Bottom of the lowest band, from local energies, in a rhombohedral lattice with space group R3̄m

A particle in the infinite continuum has H = −∇² + V, where

V = −0.2 C₁ + 0.1 C₂
C₁ = cos(x + z) + cos(y − z) + cos(x − y − z)
C₂ = cos(2x − y) + cos(x − 2y) + cos(x + y)

The coordinates are the phases bᵢ·r of the conventional cell's reciprocal basis, so ∇² = ∂x² + ∂x∂y + ∂y² + 0.25∂z², with energies in units of ħ²b₁²/2m. Reciprocal vectors G = (h, j, l) have integer entries with j + l − h divisible by 3, and |G|² = h² + hj + j² + 0.25l². Bound the least energy E₀, which is measured from V's mean.

Bounds are rounded outwards (lower ones down, upper ones up). Percentages come from the printed numbers.

Term by term V ≥ −(0.2×3 + 0.1×3) = −0.9, and subdividing the cell proves V ≥ v = −0.351. To improve on E₀ ≥ −0.351, write H = (∇ + ∇S)†·(∇ + ∇S) + ε, with S real and periodic. Here ε = V + ∇²S − |∇S|² is the local energy of exp(−S). The first term is nonnegative and annihilates exp(−S), so min ε ≤ E₀ ≤ max ε (Barta).

Build S from C₁ and C₂. Each symmetrized wave C below has −∇²C = tC, so its coefficient in ∇Cᵢ·∇Cⱼ is that in CᵢCⱼ times (tᵢ + tⱼ − t)/2.

wave | t | size at most
C₁ | 1.25 | 3
C₂ | 3 | 3
C₃ = cos(x − 2z) + cos(y + 2z) + cos(x − y + 2z) | 2 | 3
C₄ = cos(2x − z) + cos(2y + z) + cos(2x − 2y + z) | 4.25 | 3
C₅ = cos(2x + 2z) + cos(2y − 2z) + cos(2x − 2y − 2z) | 5 | 3
C₆ = cos(3x − 2y − z) + cos(3x − y + z) + cos(2x − 3y − z) + cos(2x + y + z) + cos(x − 3y + z) + cos(x + 2y − z) | 7.25 | 6
C₇ = cos 3x + cos 3y + cos(3x − 3y) | 9 | 3
C₈ = cos(4x − 2y) + cos(2x − 4y) + cos(2x + 2y) | 12 | 3

C₁² = 3/2 + C₃ + C₂ + (1/2) C₅, so |∇C₁|² = 15/8 + (1/4) C₃ − (1/4) C₂ − (5/8) C₅
C₁C₂ = C₁ + C₄ + (1/2) C₆, so ∇C₁·∇C₂ = (3/2) C₁ − (3/4) C₆
C₂² = 3/2 + C₂ + C₇ + (1/2) C₈, so |∇C₂|² = 9/2 + (3/2) C₂ − (3/2) C₇ − (3/2) C₈

For S = s₁C₁ + s₂C₂, ε has mean −1.875 s₁² − 4.5 s₂², and its terms include C₁ times −0.2 − 1.25 s₁ − 3 s₁s₂ and C₂ times 0.1 − 3 s₂ + 0.25 s₁² − 1.5 s₂².

The coefficients −0.16 and 1/30 would make ∇²S cancel V. Tuned for a term-by-term estimate, S = −0.15 C₁ + 0.034 C₂ gives
ε = −0.0473895 + 0.0028 C₁ + 0.001891 C₂ − 0.005625 C₃ + 0.0140625 C₅ − 0.00765 C₆ + 0.001734 C₇ + 0.001734 C₈.
The waves add up to at most 0.12944 in size, so E₀ ≥ −0.1769.

Tuned for the true minimum, S = −0.13 C₁ + 0.031 C₂ gives
ε = −0.036012 − 0.02541 C₁ + 0.0097835 C₂ − 0.004225 C₃ + 0.0105625 C₅ − 0.006045 C₆ + 0.0014415 C₇ + 0.0014415 C₈.
At (0, 0, 0), ε ≈ −0.0915, and subdivision proves −0.0916 ≤ ε ≤ 0.134 everywhere.

Since min ε is concave in S, it can be maximized numerically, and then proved by subdivision. The listed waves join S in order of their terms' sizes in the last ε above. The shortfall is measured from the upper end of −0.0461739 ≤ E₀ ≤ −0.0461738, which Ritz's method and a Schur complement give in 720 fully symmetric functions (the ground state is positive, so it has that symmetry).

waves in S | rounded coefficients of C₁, C₂ | E₀ ≥ | relative shortfall | time
C₁ and C₂ | −0.13, 0.032 | −0.0847 | 83% | 0.1 s
+ C₅, C₆ | −0.15, 0.032 | −0.0586 | 27% | 0.8 s
+ C₃, C₄, C₇, C₈ | −0.15, 0.034 | −0.0498 | 7.9% | 1.2 s
+ 8 more from the previous row's ε | −0.15, 0.034 | −0.04655 | 0.81% | 0.8 s
+ 16 more from the previous row's ε | −0.15, 0.034 | −0.046206 | 0.070% | 1.6 s

The dual of the first row minimizes the energy over densities subject only to the uncertainty relation ⟨−∇²⟩ ≥ (25/64) ⟨C₁⟩²/⟨15/8 + (1/4) C₃ − (1/4) C₂ − (5/8) C₅⟩ and those for other mixtures of C₁ and C₂. These means are uncertified:

mean of | relaxed density | ground state
C₁ | 0.70 | 0.41
C₂ | −0.062 | −0.039
−∇² | 0.062 | 0.040

Second-order perturbation theory gives −0.2²×(3/2)/1.25 − 0.1²×(3/2)/3 ≈ −0.05300, which is provably too low, by about 15% of |E₀|.